Slowest relaxation of exchange of quanta between equally spaced levels

N particles react by
A + C ⇌ 2B, k = 3 forward, 27 back
A + D ⇌ B + C, k = 3 forward, 3 back
A + E ⇌ B + D, k = 3 forward, 9 back
A + E ⇌ 2C, k = 6 forward, 2 back
A + F ⇌ B + E, k = 1 forward, 9 back
A + F ⇌ C + D, k = 3 forward, 9 back
B + D ⇌ 2C, k = 18 forward, 2 back
B + E ⇌ C + D, k = 6 forward, 2 back
B + F ⇌ C + E, k = 3 forward, 3 back
B + F ⇌ 2D, k = 2 forward, 6 back
C + E ⇌ 2D, k = 2 forward, 6 back
C + F ⇌ D + E, k = 1 forward, 9 back
D + F ⇌ 2E, k = 1 forward, 3 back
at rates k·nn′/N, or k·n(n − 1)/N for like reactants. Bound the master equation's least nonzero decay rate Δ, over all compositions, as N → ∞.

All bounds are rounded outwards (lower ones down, upper ones up). The percentage width comes from the printed bounds.

Write dp/dt = −Hp/N. Detailed balance holds at A:B:C:D:E:F = 3:1:3:1:1:3, so H is similar to a sum of positive terms hᵢⱼ, one for each pair of particles. It conserves n(B) + 2n(C) + 3n(D) + 4n(E) + 5n(F). Two particles: H = [[3,−54], [−3,54]] on AC,BB; H = [[3,−3], [−3,3]] on AD,BC; H = [[9,−9,−4], [−3,27,−4], [−6,−18,8]] on AE,BD,CC; H = [[4,−9,−9], [−1,15,−2], [−3,−6,11]] on AF,BE,CD; H = [[5,−3,−12], [−3,5,−12], [−2,−2,24]] on BF,CE,DD; H = [[1,−9], [−1,9]] on CF,DE; H = [[1,−6], [−1,6]] on DF,EE; and H = 0 on any other pair. So a pair term has norm 57.

Upper bounds. The fractions obey a′ = −3ac − 3ad − 9ae − 4af + 27b² + 3bc + 9bd + 9be + 2c² + 9cd, b′ = 6ac + 3ad + 3ae + af − 54b² − 3bc − 27bd − 15be − 5bf + 2c² + 2cd + 3ce + 6d², c′ = −3ac + 3ad + 12ae + 3af + 27b² − 3bc + 36bd + 6be + 3bf − 8c² − 11cd − 5ce − cf + 6d² + 9de, d′ = −3ad + 3ae + 3af + 3bc − 27bd + 6be + 4bf + 2c² − 11cd + 4ce + cf − 24d² − 9de − df + 3e², e′ = −9ae + af + 9bd − 15be + 3bf + 2c² + 2cd − 5ce + cf + 6d² − 9de + 2df − 6e², f′ = −4af + 9be − 5bf + 9cd + 3ce − cf + 6d² + 9de − df + 3e². Near an equilibrium, linear observables are eigenfunctions up to an error of order 1/√N, so each nonzero eigenvalue x of the linearized dynamics is at least Δ. Among the species present, its matrix is minus the Jacobian. For absent species it is instead minus the rate matrix of one such particle in that background, which counts as lost when a reaction leaves two of them. A search for equilibria with low x gave these examples. By composition A:B:C:D:E:F,
1:0:0:0:0:0 has [[0,0,0,0,0,0], [0,0,0,0,0,0], [0,0,3,0,0,0], [0,0,0,3,0,0], [0,0,0,0,9,0], [0,0,0,0,0,4]], x²(x − 3)²(x − 4)(x − 9) = 0, so Δ ≤ 3.
0:0:0:0:0:1 has [[4,0,0,0,0,0], [0,5,0,0,0,0], [0,0,1,0,0,0], [0,0,0,1,0,0], [0,0,0,0,0,0], [0,0,0,0,0,0]], x²(x − 1)²(x − 4)(x − 5) = 0, so Δ ≤ 1.
1:1:9:9:27:243 has [[1269,−405,−117,−87,0,4], [−405,1998,−138,−102,−15,4], [−1053,−1242,627,−291,−54,3], [−783,−918,−291,1047,−126,−7], [0,−405,−162,−378,474,−31], [972,972,81,−189,−279,27]]/290, so Δ ≤ 1.870.
3:1:3:1:1:3 has [[33,−81,−15,−27,18,12], [−27,174,−32,0,−3,2], [−15,−96,79,−33,−36,−9], [−9,0,−11,129,−24,−15], [6,−3,−12,−24,78,−11], [12,6,−9,−45,−33,21]]/12, x²(576x⁴ − 24672x³ + 372888x² − 2353120x + 5225705) = 0, so Δ ≤ 5.377.
3:2:12:8:16:96 has [[588,−360,−117,−117,9,12], [−240,1188,−124,−75,−15,7], [−468,−744,471,−189,−60,−3], [−312,−300,−126,819,−93,−21], [48,−120,−80,−186,381,−37], [384,336,−24,−252,−222,42]]/137, so Δ ≤ 2.995.

Lower bounds. H² sums products of pair terms that coincide (≥ 0), share one particle (T) or are disjoint (R ≥ 0). If T + tR ≥ κH for n particles and some fixed t, averaging over the n-subsets of N particles gives T + tR(n − 3)/(N − 3) ≥ κH(N − 2)/(n − 2). For large N the left side is at most H², so Δ ≥ κ/(n − 2). For n = 3, κ is the least generalized eigenvalue away from the zero mode. On the worst classes of connected states on which H acts:
AAF,ABE,ACD,BBD,BCC: H = [[8,−9,−9,0,0], [−2,24,−2,−18,−4], [−6,−6,17,−54,−6], [0,−3,−3,108,−4], [0,−6,−3,−36,14]], T = [[32,−117,−90,648,90], [−26,306,45,−1620,−36], [−60,135,186,−3348,90], [24,−270,−186,7290,−330], [30,−54,45,−2970,186]], κ = −4.104
ABF,ACE,ADD,BBE,BCD,CCC: H = [[9,−3,−12,−18,−9,0], [−3,17,−12,−54,−9,−12], [−2,−2,30,0,−3,0], [−1,−3,0,84,−2,0], [−3,−3,−6,−12,41,−12], [0,−6,0,0,−18,24]], T = [[49,33,−66,−1170,−234,144], [33,222,−162,−2214,117,−288], [−11,−27,306,180,−159,60], [−65,−123,60,3690,−171,60], [−78,39,−318,−1026,987,−360], [72,−144,180,540,−540,384]], κ = −2.627
ADF,AEE,BCF,BDE,CCE,CDD: H = [[8,−6,−3,−9,0,−18], [−1,24,0,−9,−4,0], [−3,0,9,−9,−6,−12], [−1,−6,−1,51,−4,−4], [0,−12,−3,−18,18,−12], [−3,0,−2,−6,−4,46]], T = [[65,−96,12,−225,150,−666], [−16,378,24,−342,−100,102], [12,144,55,−243,−66,−186], [−25,−228,−27,1605,−102,−224], [75,−300,−33,−459,234,−348], [−111,102,−31,−336,−116,1322]], κ = −1.608
AFF,BEF,CDF,CEE,DDE: H = [[8,−9,−9,0,0], [−2,20,−2,−6,−12], [−6,−6,13,−6,−18], [0,−3,−1,16,−12], [0,−2,−1,−4,42]], T = [[32,−81,−54,108,270], [−18,168,13,−144,−324], [−36,39,82,−24,−666], [12,−72,−4,170,−330], [10,−54,−37,−110,1050]], 1072κ⁴ − 45919κ³ + 541469κ² − 1721597κ + 744438 = 0, κ = 0.5110
CFF,DEF,EEE: H = [[2,−9,0], [−2,10,−18], [0,−1,18]], T = [[2,−18,162], [−4,39,−378], [2,−21,216]], κ² − 13κ + 3 = 0, κ = (13 − √157)/2
DFF,EEF: H = [[2,−6], [−2,6]], T = [[2,−6], [−2,6]], κ = 1
That proves nothing.
For n = 4, t = 1, κ is the least generalized eigenvalue away from the zero mode. On the worst classes of connected states on which H acts:
AAAF,AABE,AACD,ABBD,ABCC,BBBC: H = [[12,−9,−9,0,0,0], [−3,33,−2,−18,−4,0], [−9,−6,23,−54,−6,0], [0,−6,−6,111,−4,−9], [0,−12,−6,−36,20,−162], [0,0,0,−3,−6,171]], T + R = [[96,−234,−180,648,90,0], [−78,774,90,−1836,−96,810], [−180,270,444,−3834,18,1458], [72,−612,−426,8172,−282,−1836], [90,−288,18,−2538,1062,−21384], [0,90,54,−612,−792,20952]], κ = −2.767
the 8 states connected to AABF: κ = −0.5738
the 12 states connected to AAFF: κ = −0.7739
the 9 states connected to ADFF: κ = 0.5946
CFFF,DEFF,EEEF: H = [[3,−9,0], [−3,11,−18], [0,−2,18]], T + R = [[6,−36,162], [−12,80,−396], [6,−44,234]], κ² − 15κ + 8 = 0, κ = (15 − √193)/2
That proves nothing.

Lower bounds on Δ as n grows. Knabe's version uses only the n-particle gap ε and the pair term's norm, and the other columns are κ/(n − 2):
n | largest matrix | gap ε of H ≥ | Knabe (ε − 57)/(n − 2) | t = 0 | t = 1 | t = 100 | seconds
3 | 6 | 8 | none | fails (≈ −4.1) | fails (≈ −4.1) | fails (≈ −4.1) | 0.07
4 | 12 | 9 | none | fails (≈ −1.6) | fails (≈ −1.4) | 0.276 | 0.1
5 | 20 | 10 | none | fails (≈ −0.59) | fails (≈ −0.23) | 0.311 | 0.2
7 | 49 | 11.18 | none | 0.365 | 0.365 | 0.365 | 0.4
10 | 141 | 12.61 | none | 0.423 | 0.423 | 0.423 | 2

So 0.423 ≤ Δ ≤ 1, a width of 58% of the upper bound. A worst state (uncertified) at n = 10, t = 100 has mean composition ≈0:≈0:5:1:12:82%, against 0:0:0:0:0:100% for the best equilibrium above.